An expectation value from energy bounds for a quadratic-plus-cubic potential on the line

(a) A particle on the line has H = −d²/dx² + V with V = |x|³/4 + x²/2 (ħ²/2m = 1). E₀ is its lowest energy. Enclose ⟨x²⟩₀, the average in the eigenstate of energy E₀.
(b) E₀ is its lowest energy among odd states. Enclose ⟨|x|⟩₀, the average in the eigenstate of energy E₀. The rest is as in (a).

Bounds are rounded outwards (lower ones down, upper ones up). Gaps and percentages come from the rounded numbers as printed.

(a) The ground state has no node, so work among even states. By symmetry all formulas are written for x > 0.

If H + λO ≥ e, then E₀ + λ⟨O⟩₀ ≥ e. With an upper bound on E₀, each sign of λ bounds ⟨O⟩₀ from one side. Here O = x². The state ψ = e^(−a²x²/2) has ⟨xⁿ⁺²⟩/⟨xⁿ⟩ = (n + 1)/(2a²) and ⟨x⟩ = 1/(√π·a), and kinetic energy a²/2. So ⟨H⟩ = a²/2 + 1/(4√π·a³) + 1/(4a²), which has a minimum near a = 0.982, and a = 29/30 gives E₀ ≤ 841/1800 + 6750/(24389√π) + 225/841 < 0.8910. That decimal is used below.

For real W(x), integrating ‖ψ′ + Wψ‖² by parts gives H = A†A + U, with A = d/dx + W and U = V + W′ − W² (W(0) = 0 leaves no boundary term). As A†A ≥ 0, H ≥ inf U, and a number lies under U if the difference can be written with no negative term.

With λ = 1, V becomes x³/4 + 3x²/2. For W = 4x/3,
  W′ = 4/3 and W² = 16x²/9
  U = x³/4 − 5x²/18 + 4/3
  U − 41/32 = x³/4 − 5x²/18 + 5/96 = (x − 3/4)²(x/4 + 53/576) + (1/192)(x − 1/4)² ≥ 0
so H + O ≥ 41/32 > 1.281. Hence ⟨O⟩₀ ≥ (41/32 − 0.891) = 1561/4000 > 0.390.

With λ = −1/2, V becomes x³/4. For W = 3x/5,
  W′ = 3/5 and W² = 9x²/25
  U = x³/4 − 9x²/25 + 3/5
  U − 19/40 = x³/4 − 9x²/25 + 1/8 = (x − 1)²(x/4 + 1/8) + 3x²/200 ≥ 0
so H − (1/2)O ≥ 19/40 = 0.475. Hence ⟨O⟩₀ ≤ (19/40 − 0.891)/(−1/2) = 104/125 = 0.832.

So 0.390 ≤ ⟨x²⟩₀ ≤ 0.832, a gap of 62% of the observable's standard deviation (0.717). Numerically (uncertified) ⟨x²⟩₀ ≈ 0.5201. On the same scale the lower bound misses it by 18%, and the upper by 44%.

(b) Writing ψ = xf(|x|) makes f a radial function in 3 dimensions, with ∇²f = f″ + 2f′/x and weight x². Below, x stands for |x|.

Here O = x. The state f = e^(−a²x²/2) has ⟨xⁿ⁺²⟩/⟨xⁿ⟩ = (n + 3)/(2a²) and ⟨x⟩ = 2/(√π·a), and kinetic energy 3a²/2. So ⟨H⟩ = 3a²/2 + 1/(√π·a³) + 3/(4a²), which has a minimum near a = 1.01, and a = 1 gives E₀ ≤ 3/2 + 1/√π + 3/4 = 9/4 + 1/√π < 2.8142. That decimal is used below.

For real W(x), integrating ‖f′ + Wf‖² by parts gives H = A†A + U, with A = d/dx + W and U = V + div W − W², where div W = W′ + 2W/x (it is enough to treat f that vanish near x = 0).

With λ = 1, V becomes x³/4 + x²/2 + x. For W = 23x/20 + 1/32,
  div W = 69/20 + 1/(16x) and W² = 529x²/400 + 23x/320 + 1/1024
  U = x³/4 − 329x²/400 + 297x/320 + 17659/5120 + 1/(16x)
  x(U − 193/50) = x⁴/4 − 329x³/400 + 297x²/320 − 10521x/25600 + 1/16 = (1/4)(x² − 329x/200 + 1/2)² + 259x²/160000 + 7x/25600 ≥ 0
so H + O ≥ 193/50 = 3.86. Hence ⟨O⟩₀ ≥ (193/50 − 2.8142) = 5229/5000 > 1.045.

With λ = −1, V becomes x³/4 + x²/2 − x. For W = x − 1/3 + 5/(48x),
  div W = 3 − 2/(3x) + 5/(48x²) and W² = x² − 2x/3 + 23/72 − 5/(72x) + 25/(2304x²)
  U = x³/4 − x²/2 − x/3 + 193/72 − 43/(72x) + 215/(2304x²)
  x²(U − 61/40) = x⁵/4 − x⁴/2 − x³/3 + 52x²/45 − 43x/72 + 215/2304 = (x − 1/3)²[(1/4)x(x − 3/2)² + (5/12)(x − 11/8)² + 551/34560] + 11x/3240 + 1249/311040 ≥ 0
so H − O ≥ 61/40 = 1.525. Hence ⟨O⟩₀ ≤ (61/40 − 2.8142)/(−1) = 3223/2500 < 1.290.

So 1.045 ≤ ⟨|x|⟩₀ ≤ 1.290, a gap of 53% of the observable's standard deviation (0.462). Numerically (uncertified) ⟨|x|⟩₀ ≈ 1.1180. On the same scale the lower bound misses it by 16%, and the upper by 37%.